Boundary terms in a cluster bound for the Hubbard model on a chain with hexagons and four sites per cell at n = 1

Spin-½ electrons move on an infinite one-dimensional lattice with sites A, B, C and D in each cell. Each cell's bonds, with the far end's cell offset in brackets, are of five types:
  α: A–C
  β: A–D
  γ: B–D
  δ: B–B(1)
  ζ: C–D(1), D–C(1)
Coordination numbers are 2 for A, 3 for B and C, and 4 for D.

  H = −Σ_bonds t T_ij + Σ_sites (U/2) q_i²,

with T_ij = Σ_σ (c†_iσ c_jσ + h.c.) and q_i = n_i − 1. Here t = 1 and U = 6. There is n = 1 electron per site, and e is the ground-state energy per site.

Take the clusters I = A0 B0 C0 D0 C1 and II = B0 B1 D1 B2 B3, with sites numbered 1 to 5 in that order. Sites are named by position, so B1 is site B of cell 1. Which equalities between the means of equivalent operators raise their lower bound on e most, starting from equal weights?

Bounds are rounded outwards (lower ones down, upper ones up). Gaps and percentages come from the printed numbers.

Averaging a ground state over the lattice's symmetries keeps its energy and gives equivalent terms equal means. So if a cluster operator h has the same total coefficient, for each type of term, as one cell of H, then 4e = ⟨h⟩, which is at least the lowest level λ of h over all sectors of particle number and Sᶻ. Particle–hole symmetry makes a chemical potential unnecessary. A cluster's means refer to the lowest state of h, or to a mixture if there are several. Cluster I has the bonds α 13, β 14, γ 24, ζ 45. Cluster II has the bonds γ 23, δ 12 24 45. Equal weights on all their symmetric copies give
  h on I = −(T_13 + T_14) − 0.5 T_24 − 2 T_45 + 3 q_1² + 0.6 q_2² + 1.5(q_3² + q_4² + q_5²),
  h on II = −0.5 T_23 − (1/3)(T_12 + T_24 + T_45) + 0.6(q_1² + q_2² + q_4² + q_5²) + 1.5 q_3²,
and, adding the two λ, e ≥ −1.1837. The largest sector has 100 states. Some of the means that should agree are (uncertified)
  q_2² in I 0.030, q_1² in II 0.103, q_2² in II 0.236, q_4² in II 0.206, q_5² in II 0.167;
  q_3² in I 0.138, q_5² in I 0.329;
  q_4² in I 0.345, q_3² in II 0.112;
  T_24 in I 0.351, T_23 in II 1.066;
  T_12 in II 0.891, T_24 in II 0.604, T_45 in II 1.410.

Upper bounds come from trial states. Uncorrelated sites, filled at random so as to minimize just the on-site terms, have energy 0. A Hartree–Fock state in a doubled cell (local spins up to 0.45, hardly any net spin) gives e ≤ −0.4738. Matrix-product states of bond dimension 16, 40 and 100 give e ≤ −0.4915, −0.5500 and −0.5665. A gap is the distance from a lower bound to −0.5665, relative to the energy 0.5665 gained over the uncorrelated sites.

If operators F and G are equivalent in the lattice, a multiple of F − G may be added to h, and the best one forces ⟨F⟩ = ⟨G⟩. We write S_i for the spin at i, Y_ij = Σ_σ (c†_iσ c_jσ + h.c.)(n_i,−σ − n_j,−σ)² and S_ij = ½ c†_i σ c_j + h.c. (σ being the Pauli matrices). For the five types of operator whose means disagree most, among simple ones on up to three orbitals, imposing just the most violated relation gives
  Y_45 in II − Y_24 in II, with mean 0.903: e ≥ −1.1711;
  T_45 in II − T_24 in II, with mean 0.806: e ≥ −1.1728;
  Y_23 in II − Y_24 in I, with mean 0.749: e ≥ −1.1634;
  T_23 in II − T_24 in I, with mean 0.715: e ≥ −1.1668;
  S_2·S_4 in II − S_4·S_5 in II, with mean 0.448: e ≥ −1.1674.
Each step below makes such trials and keeps the best, reoptimizing all coefficients. An arrow is a translation, and ~ another symmetry.
step | F | G | their sites | ⟨F⟩, ⟨G⟩ before | both after | lower bound | its rise as a share of the starting gap
1 | Y_23 in II | Y_24 in I | B1 D1 → B0 D0 | 0.975, 0.226 | 0.337 | −1.1634 | 3.3%
2 | q_4² in I | q_3² in II | D0 → D1 | 0.349, 0.034 | 0.290 | −1.0761 | 14%
3 | S_2·S_4 in II | S_4·S_5 in II | B1 B2 → B2 B3 | −0.125, −0.528 | −0.325 | −1.0639 | 2.0%
4 | q_2² in II | q_2² in I | B1 → B0 | 0.280, 0.054 | 0.185 | −1.0366 | 4.4%
5 | q_5² in I | q_3² in I | C1 → C0 | 0.271, 0.136 | 0.211 | −1.0134 | 3.8%
6 | q_2² T_45 in II | q_1² T_24 in II | B1 B2 B3 → B0 B1 B2 | 0.213, 0.063 | 0.141 | −1.0057 | 1.2%
7 | T_23 in II | T_24 in I | B1 D1 → B0 D0 | 0.647, 0.551 | 0.591 | −1.0028 | 0.5%
8 | q_4² T_12 in II | q_5² T_24 in II | B2 B0 B1 → B3 B1 B2 | 0.156, 0.071 | 0.119 | −1.0006 | 0.4%
9 | Y_45 in II | Y_12 in II | B2 B3 → B0 B1 | 0.956, 0.639 | 0.783 | −0.9981 | 0.4%
10 | q_2² in I | q_5² in II | B0 → B3 | 0.167, 0.109 | 0.155 | −0.9949 | 0.5%
11 | Y_45 in II | Y_24 in II | B2 B3 → B1 B2 | 0.841, 0.609 | 0.746 | −0.9926 | 0.4%
12 | S_5·S_14 in II | S_1·S_25 in II | B3 B0 B2 ~ B0 B1 B3 | 0.230, 0.093 | 0.146 | −0.9908 | 0.3%
13 | S_2·S_4 in I | S_2·S_3 in II | B0 D0 → B1 D1 | −0.087, −0.181 | −0.099 | −0.9887 | 0.3%
14 | q_4² in II | q_1² in II | B2 → B0 | 0.178, 0.130 | 0.157 | −0.9872 | 0.2%
15 | S_4·S_25 in II | S_2·S_14 in II | B2 B1 B3 → B1 B0 B2 | −0.247, −0.271 | −0.258 | −0.9870 | 0.03%

At step 2 the largest mismatch, 0.747 between Y_45 in II and Y_24 in II, would have gained 0.0075, against 0.0873 for the one kept. Steps 1, 3, 6, 8, 9, 11, 12, 13 and 15 bring in operators that h did not contain. Rounded to three decimals, the final certificate adds to h
  −0.133(Y_23 in II − Y_24 in I) + 1.515(q_4² in I − q_3² in II) + 0.039(S_2·S_4 in II − S_4·S_5 in II) + 1.153(q_2² in II − q_2² in I) + 1.377(q_5² in I − q_3² in I) + 0.229(q_2² T_45 in II − q_1² T_24 in II) + 0.294(T_23 in II − T_24 in I) − 0.117(q_4² T_12 in II − q_5² T_24 in II) + 0.067(Y_45 in II − Y_12 in II) + 0.545(q_2² in I − q_5² in II) + 0.119(Y_45 in II − Y_24 in II) + 0.086(S_5·S_14 in II − S_1·S_25 in II) + 0.164(S_2·S_4 in I − S_2·S_3 in II) + 0.231(q_4² in II − q_1² in II) + 0.05(S_4·S_25 in II − S_2·S_14 in II).
With 0, 1, 2, … electrons the lowest levels are about 9.01, 3.73, −0.22, −2.61, −3.384, −3.384, −3.384, −2.61, −0.22, 3.73, 9.01 on I; 2.99, 0.94, −0.25, −0.544, −0.564, −0.564, −0.564, −0.544, −0.25, 0.94, 2.99 on II. The proved minima give e ≥ [−3.3840 − 0.5640]/4 = −0.9870.

Optimizing the weights of H's terms imposes 9 relations and gives −0.9925. Whole families, with P_ij = c†_i↑ c†_i↓ c_j↓ c_j↑ + h.c., X_ij = Σ_σ (c†_iσ c_jσ + h.c.)(n_i,−σ − ½) and R_kij = c†_k↑ c†_k↓ (c_i↓ c_j↑ + c_j↓ c_i↑) + h.c., add to that:
family | more relations | lower bound | share of that gap closed
+ q_k² S_i·S_j | 11 | −0.9868 | 1.3%
+ P_ij | 5 | −0.9885 | 0.9%
+ X_ij | 5 | −0.9888 | 0.9%
+ S_i·S_j | 5 | −0.9889 | 0.8%
+ R_kij | 4 | −0.9894 | 0.7%
+ q_i q_j | 5 | −0.9894 | 0.7%
+ S_k·S_ij | 4 | −0.9898 | 0.6%
+ q_k² T_ij | 7 | −0.9899 | 0.6%
+ q_k T_ij | 4 | −0.9902 | 0.5%
+ q_i² q_j² | 5 | −0.9906 | 0.4%
+ Y_ij | 3 | −0.9916 | 0.2%
+ the families on up to two orbitals together | 28 | −0.9853 | 1.7%
+ the families on up to three orbitals together | 58 | −0.9838 | 2.0%
The first eight families' largest mismatches at the optimized weights are q_1² S_2·S_4 in II −0.015 against q_5² S_2·S_4 in II −0.059; P_34 in II −0.011 against P_13 in II −0.045; X_31 in II 0.113 against X_34 in II 0.006; S_1·S_2 in II −0.332 against S_4·S_5 in II −0.404; R_425 in II 0.160 against R_214 in II 0.134; q_3 q_4 in II −0.011 against q_1 q_3 in II −0.045; S_5·S_14 in II 0.276 against S_1·S_25 in II 0.121; q_1² T_45 in II 0.186 against q_5² T_12 in II 0.135.
The last row took 3 s from a warm start, and the 15 chosen relations reach 98% of its gain over their starting point.

The gap 0.4173 of the best bound splits among the terms of H by the difference of their uncertified means:
term | coefficient per site | mean in the bound | in the best trial state | part of the gap
q_i² on A | 0.75 | 0.216 | 0.136 | −0.060
q_i² on B | 0.75 | 0.170 | 0.171 | 0.001
q_i² on C | 0.75 | 0.215 | 0.161 | −0.041
q_i² on D | 0.75 | 0.246 | 0.197 | −0.037
T_ij on α bonds | −0.25 | 1.570 | 0.942 | 0.157
T_ij on β bonds | −0.25 | 0.425 | 0.719 | −0.074
T_ij on γ bonds | −0.25 | 0.531 | 0.789 | −0.065
T_ij on δ bonds | −0.25 | 0.915 | 0.680 | 0.059
T_ij on ζ bonds | −0.5 | 1.519 | 0.566 | 0.477

Result: −0.9838 ≤ e ≤ −0.5665, a gap of 74%. The lower bound comes from adding the families on up to three orbitals together, by a separate certificate that is not shown. The best mean-field energy found, −0.4738, is too high by 0.0927 to 0.5100.